Ground state of 6 logarithmic charges on the interval (−1, 2) beside 3 fixed charges

6 classical unit charges move on the interval (−1, 2), with the pair energy −ln|x − x′|. Each also has the energy U(x) = −3 ln|x + 1| − (3/2) ln|x| − 2 ln|x − 2|, from a charge 3 fixed at −1, a charge 3/2 fixed at 0 and a charge 2 fixed at 2. Find the lowest energy E₀, and how many charges lie on each side of 0.

Bounds, including the cost of any other n, are rounded outwards (lower ones down, upper ones up). Gaps come from the printed bounds.

With the order fixed, and the number n of charges left of 0, every term is convex, so the energy lies above its tangent plane and a stationary point is that sector's minimum. Following Stieltjes, let y = Π(x − x_i). The force on x_i from the other mobile charges is y″/(2y′), and must equal U′ = −3/(x + 1) − (3/2)/x − 2/(x − 2). So (x³ − x² − 2x)y″ + (13x² − 11x − 6)y′ vanishes at all 6 zeros of y, and is a multiple of y. The leading power fixes the factor as 108x + λ, with λ still free.

Moving 108xy to the left leaves a tridiagonal eigenvalue problem for λ:
1 ↦ −108x
x ↦ −95x² − 11x − 6
x² ↦ −80x³ − 24x² − 16x
x³ ↦ −63x⁴ − 39x³ − 30x²
x⁴ ↦ −44x⁵ − 56x⁴ − 48x³
x⁵ ↦ −23x⁶ − 75x⁵ − 70x⁴
x⁶ ↦ −96x⁶ − 96x⁵
The leading minors of λ minus this matrix, by the three-term recursion, are
λ
λ² + 11λ − 648
λ³ + 35λ² − 1904λ − 15552
λ⁴ + 74λ³ − 2939λ² − 116208λ + 948672
λ⁵ + 130λ⁴ − 1819λ³ − 386632λ² + 198720λ + 100154880
λ⁶ + 205λ⁵ + 4851λ⁴ − 750977λ³ − 19746560λ² + 472979520λ + 4589706240
λ⁷ + 301λ⁶ + 22323λ⁵ − 572321λ⁴ − 87824000λ³ − 569006784λ² + 49556966400λ + 219469824000

The last has 7 real roots. Each gives a y with a different n, as isolating its zeros in interval arithmetic shows, so every sector is covered. Σx and E use the unrounded zeros.
λ | Σx | zeros | n | E, at least
−156.204 | −2.618 | −0.826, −0.674, −0.508, −0.342, −0.193, −0.075 | 6 | 29.9008
−110.514 | −0.631 | −0.796, −0.62, −0.432, −0.251, −0.101, 1.57 | 5 | 16.0003
−70.035 | 1.129 | −0.759, −0.553, −0.338, −0.143, 1.244, 1.678 | 4 | 6.2135
−34.776 | 2.662 | −0.712, −0.467, −0.217, 0.936, 1.389, 1.733 | 3 | −0.0048
−4.352 | 3.985 | −0.65, −0.347, 0.653, 1.093, 1.47, 1.767 | 2 | −3.0978
23.21 | 5.183 | −0.554, 0.419, 0.813, 1.191, 1.524, 1.79 | 1 | −3.368820
51.672 | 6.421 | 0.26, 0.583, 0.931, 1.269, 1.569, 1.81 | 0 | −0.7673
Each sector attains its E, so −3.368820 ≤ E₀ ≤ −3.368819, with n = 1. Any other n costs at least 0.27 more. For n = 1, y ≈ x⁶ − 5.183x⁵ + 9.387x⁴ − 6.043x³ − 0.9327x² + 2.372x − 0.6132.

Cluster bounds, for comparison. Averaging over all subsets of m charges, E is 30/(m(m − 1)) times the mean energy of a subset in the weaker field tU, with t = (m − 1)/5. The same equation gives a subset's minimum. The last column is the gap per pair, relative to the unit coupling.
m | t | best positions | minimum | factor | lower bound | gap
2 | 1/5 | −0.512, 1.56 | −0.83467 | 15 | −12.521 | 61%
3 | 2/5 | −0.536, 0.898, 1.683 | −1.72401 | 5 | −8.621 | 35%
4 | 3/5 | −0.546, 0.63, 1.254, 1.738 | −2.49604 | 5/2 | −6.241 | 19%
5 | 4/5 | −0.551, 0.497, 0.985, 1.425, 1.769 | −3.05943 | 3/2 | −4.590 | 8.1%